Magnetization steps of spins 1 on a trivalent cage of 3 triangles, 3 pentagons and 3 hexagons

All 14 sites have spin s = 1. H = Σ J Sᵢ·Sⱼ over 21 bonds:
J = 1 on the path 1–2–…–14, 1–3, 1–6, 2–9, 4–11, 5–13, 7–14, 8–14, 10–12
Bound the lowest energy E(S) of each total spin. With M the total Sᶻ, which M are provably the ground state's in H − hM?

Bounds on E(S) are rounded outwards (lower ones down, upper ones up), and the largest ε is rounded up. Gaps come from the printed bounds.

The polarized state has E(14) = 21×1 = 21. A magnon Σ uᵢS⁻ᵢ lowers this by ε if εuᵢ = Σⱼ J sⱼ(uᵢ − uⱼ). Here Σⱼ J sⱼ is 3 on every site, which leads to ε(ε − 4)³(ε² − 6ε + 6)(ε² − 8ε + 14)(ε³ − 8ε² + 17ε − 9)² = 0. The largest ε is the top root of ε² − 8ε + 14, just under 5.4143. With each spin split into 2s spins 1/2, magnons are bosons whose hard cores and SᶻSᶻ repulsion (J > 0) only raise the energy, so E(14 − k) ≥ 21 − 5.4143k, and ε is the saturation field.

For S = 3, split H − 1.5M into solvable pieces, whose minima add up to a lower bound. S(A) sums the spins on the sites A, and a ⊗ b → c gives the sizes of two spins and of their sum. M′ is a piece's own M:
  0.5 S₁·S₆ − 0.5M′ is least at 1 ⊗ 1 → 0: 0.5×(−2) − 0.5×0 = −1; likewise S₃·S₄, S₄·S₁₁, S₆·S₇, S₁₂·S₁₃ and S₁₃·S₁₄
  0.5 S₂·S₉ − 0.5M′ is least at 1 ⊗ 1 → 0: 0.5×(−2) − 0.5×0 = −1; likewise S₈·S₉ and S₉·S₁₀
  0.5 S₄·S₅ − 0.5M′ is least at 1 ⊗ 1 → 0: 0.5×(−2) − 0.5×0 = −1; likewise S₅·S₆ and S₅·S₁₃
  0.5 S₄·S(3,5,11) is least at 1 ⊗ 3 → 2: 0.5×(−4) = −2; likewise S₆·S(1,5,7) and S₁₃·S(5,12,14)
  0.5 S₉·S(2,8,10) is least at 1 ⊗ 3 → 2: 0.5×(−4) = −2
  0.5 S(1,2,3)² − M′ is least at spin 0: 0.5×0 − 1×0 = 0; likewise S(7,8,14)² and S(10,11,12)²
Bonds in several pieces get their full J: 2×0.5 = 1 on 1–6, 2–9, 4–5 (and bonds equivalent by symmetry). The pieces' fields total 1 + 0.5 = 1.5 on 1, 2, 3, 7, 8, 10, 11, 12, 14; 3×0.5 = 1.5 on 4, 5, 6, 9, 13. Subtract the squares' s(s+1) terms, 9. The sum is −6×1 − 3×1 − 3×1 − 3×2 − 2 − 9 = −29, so at M = S, E(S) ≥ −29 + 1.5S.

A moment bound minimizes ⟨H⟩ requiring only ⟨O†O⟩ ≥ 0 for spin polynomials O of a given degree, and that S² acts as S(S+1) in the moments used. From degree 2 it also uses two facts about a sector's lowest state: ⟨[H, Sᵢ·Sⱼ×Sₖ]⟩ = 0, and ⟨[O, [H, O]]⟩ ≥ 0 for O = Σ c Sᵢ·Sⱼ. At S = 3 the sizes are 21 (<0.1 s) and 772 (1 s) moments. Certified bounds on E(S), with the pieces retuned for each S:
S | multiplets | magnons ≥ | pieces ≥ | degree 1 ≥ | degree 2 ≥ | trial ≤
13 | 13 | 15.585 | 15.375 | 2.138 | 15.269 | 15.586
12 | 91 | 10.171 | 9.750 | −2.707 | 9.963 | 10.453
11 | 441 | 4.757 | 4.250 | −7.164 | 5.063 | 5.684
10 | 1638 | −0.658 | −1.200 | −11.238 | 0.566 | 1.246
9 | 4914 | −6.072 | −6.500 | −14.933 | −3.530 | −2.797
8 | 12,285 | −11.486 | −11.000 | −18.252 | −7.223 | −6.454
7 | 26,091 | −16.901 | −15.000 | −21.196 | −10.509 | −9.748
6 | 47,619 | −22.315 | −18.000 | −23.768 | −13.384 | −12.680
5 | 75,075 | −27.729 | −21.000 | −25.970 | −15.846 | −15.210
4 | 102,102 | −33.143 | −23.000 | −27.803 | −17.892 | −17.335
3 | 118,482 | −38.558 | −24.500 | −29.269 | −19.516 | −19.046
2 | 113,841 | −43.972 | −25.000 | −30.355 | −20.698 | −20.343
1 | 83,097 | −49.386 | −25.000 | −30.873 | −21.381 | −20.643
0 | 30,537 | −54.801 | −25.000 | −30.683 | −21.582 | −20.720

Relative to the spectrum's width, about 21 + 20.72 = 41.72, the worst gaps to the trial energies are 82% for magnons (at S = 0), 14% for pieces (at S = 5), 32% for degree 1 (at S = 13) and 2.1% for degree 2 (at S = 0).

M = S is lowest wherever its trial energy − hS is below the lower bound − hS′ of every other spin S′. That proves no step below saturation.